Weighted clusters for a compass–Heisenberg-type model on the face-centred cubic lattice, K = (1, 1), J = 0.2

Spins 1/2 with Pauli matrices σ = (X, Y, Z) sit on the infinite face-centred cubic lattice. Its 3D cell has one site (A), and A(1,0,0) is A shifted by (1,0,0) cells. Each cell's six bonds form two symmetry classes:
class 1, K₁ = 1: x-bonds A–A(1,0,0), A–A(0,1,0), A–A(0,0,1) (making a connected net)
class 2, K₂ = 1: y-bonds A–A(1,−1,0), A–A(1,0,1), A–A(0,1,1) (making sheets)
H = Σ K σᵞᵢσᵞⱼ + J Σ σᵢ·σⱼ counts each bond once, with J = 0.2. Here γ is the bond's own axis. Bound the ground-state energy per site, e.

Bounds are rounded outwards (lower ones down, upper ones up). Unless stated otherwise, gaps and percentages come from the printed numbers.

Let k₁, k₂ be the means of ⟨σᵞσᵞ⟩ over each class and c₁, c₂ those of ⟨σ·σ⟩ over each class. Then e = 3k₁ + 3k₂ + 0.6 c₁ + 0.6 c₂. One bond is diagonal in Bell states, with levels −1.6, −0.8, 1.2, 1.2. Term by term, e ≥ −6 × 1.6 = −9.6000.

Any state bounds e from above. These repeat a unit along the given cell vectors, perhaps with commuting or disjoint gates on top, so that interval arithmetic can evaluate them on the infinite lattice.
optimized unit | repeated by | e ≤
two unentangled spins | (1,1,0) (1,0,1) (0,1,1) | −3 + 10⁻⁶
two spins with 12 commuting gates exp(−iθSᶻSᶻ), one a bond, in local axes | (1,1,0) (1,0,1) (0,1,1) | −3.1175
one 16-site cluster | (3,−1,0) (1,−2,1) (0,2,2) | −3.0572
one 16-site cluster joined by four 4-site gates | (3,−1,0) (1,−2,1) (0,2,2) | −3.0894

For Anderson's cluster bound, spread one cell's total couplings, 3 for k₁, 3 for k₂, 0.6 for c₁ and 0.6 for c₂, over the matching terms in a cluster, to make an operator W. Averaged over its symmetry copies, ⟨W⟩ = e in the ground state, so e ≥ λ for its lowest eigenvalue λ. The weights can be tuned, and other terms added with weights that cancel over equivalent places, since neither changes that average. These are six of 50 clusters tried with tuned weights, each the best trade-off of bound and simplicity in its size range, except III, picked as a weaker contrast:
I, A with four of its twelve neighbours: A, A(−1,1,0), A(−1,0,−1), A(0,1,0), A(0,0,−1)
II, a tetrahedron with three of its 24 neighbours: A, A(1,0,0), A(0,1,0), A(0,0,−1), A(−1,1,−1), A(−1,1,0), A(−1,0,−1)
III, A with six of its twelve neighbours: A, A(1,0,0), A(−1,0,0), A(0,1,0), A(0,−1,0), A(0,0,1), A(0,0,−1)
IV, A with eight of its twelve neighbours: A, A(−1,0,0), A(−1,1,0), A(−1,0,−1), A(0,1,0), A(0,0,−1), A(0,1,1), A(0,−1,−1), A(1,0,0)
V, A with ten of its twelve neighbours: A, A(−1,0,0), A(−1,1,0), A(−1,0,−1), A(0,1,0), A(0,0,−1), A(0,1,1), A(0,−1,−1), A(1,0,0), A(1,−1,0), A(1,0,1)
VI, A with its twelve neighbours: A, A(1,−1,0), A(−1,1,0), A(1,0,1), A(−1,0,−1), A(0,1,1), A(0,−1,−1), A(1,0,0), A(−1,0,0), A(0,1,0), A(0,−1,0), A(0,0,1), A(0,0,−1)

The table has certified lower bounds on e, with the number of free weights in brackets. The gap is from a row's best bound to the best trial state's energy, relative to that energy's magnitude, 3.1175.
cluster | sites | bonds by class | equal weights | tuned weights | added pair terms | added four-site terms | gap | seconds
I | 5 | 4+4 | −3.6749 | −3.4804 (6) | −3.4431 (12) | −3.4431 (27) | 10% | 0.2
II | 7 | 7+8 | −3.3676 | −3.3174 (14) | −3.2930 (31) | −3.2639 (175) | 4.7% | 1
III | 7 | 6+6 | −3.4598 | none free | none free | none free | 11% | 0.1
IV | 9 | 10+10 | −3.3562 | −3.2319 (20) | −3.2087 (49) | not run | 2.9% | 4
V | 11 | 12+15 | −3.4194 | −3.1891 (28) | −3.1755 (83) | not run | 1.9% | 32
VI | 13 | 18+18 | −3.2916 | −3.1664 (6) | −3.1620 (12) | not run | 1.4% | 11
On VI, tuned weights close 72% of the gap from −3.2916 and added pair terms 2.5%.

Number the sites of II from 1 to 7. Each row's terms share its weight evenly.
for | terms | equal weight | mean in a ground state of that W | tuned weight
k₁ | 1–2 | 3/7 | −0.887 | 0.375
k₁ | 1–3, 1–4 | 6/7 | −0.864 | 1.686
k₁ | 3–6, 4–7 | 6/7 | −0.891 | 1.131
k₁ | 5–6, 5–7 | 6/7 | −0.876 | −0.192
k₂ | 1–6, 1–7 | 0.75 | −0.127 | 0.986
k₂ | 2–3, 2–4 | 0.75 | −0.246 | 0.791
k₂ | 3–4 | 0.375 | −0.061 | 0.573
k₂ | 3–5, 4–5 | 0.75 | −0.194 | 0.411
k₂ | 6–7 | 0.375 | −0.188 | 0.239
c₁ | 1–2 | 3/35 | −1.346 | 0.114
c₁ | 1–3, 1–4 | 6/35 | −1.067 | 0.375
c₁ | 3–6, 4–7 | 6/35 | −1.393 | 0.015
c₁ | 5–6, 5–7 | 6/35 | −1.147 | 0.096
c₂ | 1–6, 1–7 | 0.15 | 0.902 | 0.3
c₂ | 2–3, 2–4 | 0.15 | 0.834 | 0.278
c₂ | 3–4 | 0.075 | 0.886 | 0.337
c₂ | 3–5, 4–5 | 0.15 | 0.844 | −0.385
c₂ | 6–7 | 0.075 | 0.886 | 0.07
Equal weights let k₂ be −0.246 on 2–3 but −0.061 on the equivalent 3–4. Tuning gives these two terms the weights 0.40 and 0.57, and both means become −0.148 in a mixture of the tuned W's lowest states. With these rounded weights, interval Cholesky factorization proves W ≥ −3.3174, so e ≥ −3.3174.

That optimum still tells apart operators that the lattice makes equivalent. Added terms equalize the sets (a) and (b) in turn, each the best of up to four tried, using seven of the 17 further free weights.
set | added terms | mean just before its turn | weight
(a) | Y₁Y₂ | −0.147 | 0.148
(a) | Y₁Y₃, Y₁Y₄ | −0.133 | 1.506
(a) | Y₃Y₆, Y₄Y₇ | −0.155 | −1.404
(a) | Y₅Y₆, Y₅Y₇ | −0.135 | −0.25
(b) | X₁X₆, X₁X₇ | 0.893 | 0.503
(b) | X₂X₃, X₂X₄ | 0.886 | 0.042
(b) | X₃X₄ | 0.879 | −1.092
(b) | X₃X₅, X₄X₅ | 0.888 | 0.301
(b) | X₆X₇ | 0.889 | 0.246
The 18 earlier weights are now 0.332, 1.689, 0.713, 0.266, 0.586, 1.042, 0.559, 0.587, 0.226, 0.042, −0.361, 0.796, 0.123, 0.119, 0.17, 0.705, −0.386, −0.008. With this rounding, W ≥ −3.2950, so e ≥ −3.2950, a gain of 0.0224. With unrounded weights, the two steps bring 73% and 27% of the gain. The table's −3.2930 comes from a separate certificate, with all 31 free weights tuned to seven decimals.

The best lower bound is the table's entry for VI with added pair terms, whose certificate isn't printed. So −3.1620 ≤ e ≤ −3.1175, which is 0.1175 to 0.1620 below the unentangled state's −3. Diagonalizing 15 sites with periods (2,1,1) (2,−2,1) (1,−2,−2) gives an uncertified −2.2799, which the upper bound rules out for the infinite lattice.
uncertified mean | optimum of cluster VI | best trial state | difference × coefficient in e
k₁ | −0.9401 | −0.9692 | −0.0873
k₂ | −0.0927 | −0.0598 | 0.0987
c₁ | −1.0393 | −1.0338 | 0.0033
c₂ | 0.9332 | 0.9829 | 0.0298
The last column adds up to 0.0445, which is cluster VI's gap.

Retuning cluster V, without added terms, at other values of J gives these bounds, beside its uncertified means:
J | e ≥ | k₁ | k₂ | c₁ | c₂
−0.4 | −3.3686 | −0.84 | −0.08 | −0.47 | 0.98
−0.2 | −3.1877 | −0.95 | −0.08 | −0.81 | 0.98
0 | −3.1366 | −0.95 | −0.09 | −0.95 | 0.95
0.4 | −3.3881 | −0.77 | −0.15 | −1.14 | 0.61
0.6 | −3.9116 | −0.44 | −0.23 | −0.88 | −0.18
1 | −5.2817 | −0.35 | −0.23 | −0.81 | −0.37
Used as a trial state at another J, the original ground state has energy e + (3c₁ + 3c₂)(J − 0.2), which can't be below that row's bound. Since e ≤ −3.1175, J = 0.4 gives 3c₁ + 3c₂ ≥ (−3.3881 + 3.1175)/0.2 ≥ −1.353 and J = 0 gives 3c₁ + 3c₂ ≤ (−3.1366 + 3.1175)/(−0.2) ≤ 0.096.